Thermal correlation of the spin-½ XYZ model on the chain at T = 12

The infinite chain has a site at each integer. Bonds join sites that differ by 1. Each site has Pauli matrices X, Y, Z, and H is the sum of −XᵢXⱼ + 2 YᵢYⱼ − 4 ZᵢZⱼ over bonds. Bound ⟨Z₁Z₂⟩, where spin 1 is on the site at 0 and spin 2 is on the site at 1, in any equilibrium state at temperature T = 12 that has all of H's symmetries.

Bounds are rounded outwards (lower ones down, upper ones up), unless marked "about". Gaps come from the printed numbers.

In equilibrium no local operator a can lower the free energy, which gives the energy–entropy balance ⟨a†[H,a]⟩/T ≥ ⟨a†a⟩ ln(⟨a†a⟩/⟨aa†⟩). The right side is convex, and so at least its tangent (1 + t)⟨a†a⟩ − c⟨aa†⟩ whenever c ≥ eᵗ.

Let spins 3 and 4 be those at positions −1 and 2. Then [H, X₁] = −4iZ₁Y₂ − 4iZ₁Y₃ − 8iY₁Z₂ − 8iY₁Z₃ and [H, Z₁] = 2iY₁X₂ + 2iY₁X₃ + 4iX₁Y₂ + 4iX₁Y₃, and so on. Symmetry, with complex conjugation, reduces the averages needed below to m₁ = ⟨Z₁Z₂⟩, m₂ = ⟨X₁X₂⟩, m₃ = ⟨Y₁Y₂⟩, m₄ = ⟨Z₂Z₃⟩, m₅ = ⟨Y₂Y₃⟩ and m₆ = ⟨X₂X₃⟩. Each inequality is scaled to whole numbers.

For a lower bound:
a = X₁X₂ − Y₁Y₂ has ⟨a†a⟩ = 2 + 2m₁, ⟨aa†⟩ = 2 + 2m₁ and ⟨a†[H,a]⟩ = 32m₁ + 4m₂ − 8m₃ + 32m₄, and with t = 0, c = 1 gives 8m₁ + m₂ − 2m₃ + 8m₄ ≥ 0.
a = X₂ − X₁ − iY₁Z₂ + iZ₁Y₂ has ⟨a†a⟩ = 4 − 4m₁ − 4m₂ − 4m₃, ⟨aa†⟩ = 4 + 4m₁ − 4m₂ + 4m₃ and ⟨a†[H,a]⟩ = −16 + 48m₁ + 24m₂ − 32m₄ + 16m₅ − 8m₆, and with t = 1/8, c = 17/15 gives −39 + 391m₁ + 59m₂ + 271m₃ − 80m₄ + 40m₅ − 20m₆ ≥ 0.
a = −iY₂ − X₁Z₂ − iY₁ − Z₁X₂ has ⟨a†a⟩ = 4 − 4m₁ + 4m₂ + 4m₃, ⟨aa†⟩ = 4 + 4m₁ − 4m₂ + 4m₃ and ⟨a†[H,a]⟩ = −24 + 56m₁ − 16m₂ − 40m₃ − 32m₄ − 16m₅ + 8m₆, and with t = −1/8, c = 23/26 gives −153 + 913m₁ − 653m₂ − 257m₃ − 208m₄ − 104m₅ + 52m₆ ≥ 0.
a = −iY₂ − Z₁X₂ has ⟨a†a⟩ = 2 − 2m₁, ⟨aa†⟩ = 2 + 2m₁ and ⟨a†[H,a]⟩ = −16 + 32m₁ + 8m₂ − 4m₃ − 16m₄, and with t = −1/4, c = 11/14 gives −53 + 241m₁ + 28m₂ − 14m₃ − 56m₄ ≥ 0.
Added with weights 266, 5, 2, 24, these make −1773 + 11693m₁ − 73m₂ − 27m₃ − 32m₄ − 8m₅ + 4m₆ ≥ 0. As no m exceeds 1 in size, m₁ ≥ 1629/11693, about 0.139.

For an upper bound:
a = X₁X₂ + Y₁Y₂ has ⟨a†a⟩ = 2 − 2m₁, ⟨aa†⟩ = 2 − 2m₁ and ⟨a†[H,a]⟩ = 32m₁ + 4m₂ − 8m₃ − 32m₄, and with t = 0, c = 1 gives 8m₁ + m₂ − 2m₃ − 8m₄ ≥ 0.
a = X₂ − X₁ + iY₁Z₂ − iZ₁Y₂ has ⟨a†a⟩ = 4 + 4m₁ − 4m₂ + 4m₃, ⟨aa†⟩ = 4 − 4m₁ − 4m₂ − 4m₃ and ⟨a†[H,a]⟩ = 16 + 48m₁ − 8m₂ + 32m₄ − 16m₅ − 8m₆, and with t = 1, c = 11/4 gives 13 − 45m₁ − 11m₂ − 57m₃ + 8m₄ − 4m₅ − 2m₆ ≥ 0.
a = X₂ + X₁ − iY₁Z₂ − iZ₁Y₂ has ⟨a†a⟩ = 4 + 4m₁ + 4m₂ − 4m₃, ⟨aa†⟩ = 4 − 4m₁ + 4m₂ + 4m₃ and ⟨a†[H,a]⟩ = 48 + 80m₁ + 56m₂ − 64m₃ + 32m₄ + 16m₅ + 8m₆, and with t = 3/2, c = 9/2 gives 18 − 32m₁ + 19m₂ + 34m₃ + 4m₄ + 2m₅ + m₆ ≥ 0.
a = −iY₂ − X₁Z₂ + iY₁ + Z₁X₂ has ⟨a†a⟩ = 4 + 4m₁ + 4m₂ − 4m₃, ⟨aa†⟩ = 4 − 4m₁ − 4m₂ − 4m₃ and ⟨a†[H,a]⟩ = 40 + 72m₁ + 48m₂ − 56m₃ + 32m₄ + 16m₅ + 8m₆, and with t = 3/2, c = 9/2 gives 17 − 33m₁ − 36m₂ − 19m₃ + 4m₄ + 2m₅ + m₆ ≥ 0.
Added with weights 8, 3, 7, 3, these make 216 − 394m₁ − 6m₃ + 8m₅ + 4m₆ ≥ 0. As no m exceeds 1 in size, m₁ ≤ 117/197, about 0.594.

Imposing this for every a on k connected sites, at 12 equally spaced t up to ±1.1, with stationarity and positive density matrices on k + 1 sites, is a semidefinite program. Gaps are relative to a 14-site cluster's uncertified 0.32.
k | shapes of k sites | unknown averages | m₁ ≥ | m₁ ≤ | gap | time
1 | 1 | 3 | −0.146 | 1.000 | 358% | 0.2 s
2 | 1 | 6 | 0.154 | 0.570 | 130% | 0.1 s
3 | 1 | 24 | 0.239 | 0.439 | 63% | 0.6 s
4 | 1 | 63 | 0.283 | 0.382 | 31% | 15 s

At k = 4, the range is [−0.987, 0.940] without the balance inequalities, [0.283, 0.902] with only the negative t, [0.201, 0.382] with only the positive t, and [0.278, 0.407] with four t up to ±0.9. Leaving out stationarity gives [0.276, 0.383]. At other temperatures, with the t spaced to suit, it is [0.082, 0.086] at T = 48, [0.158, 0.179] at T = 24, [0.406, 0.749] at T = 6 and [0.464, 0.889] at T = 3.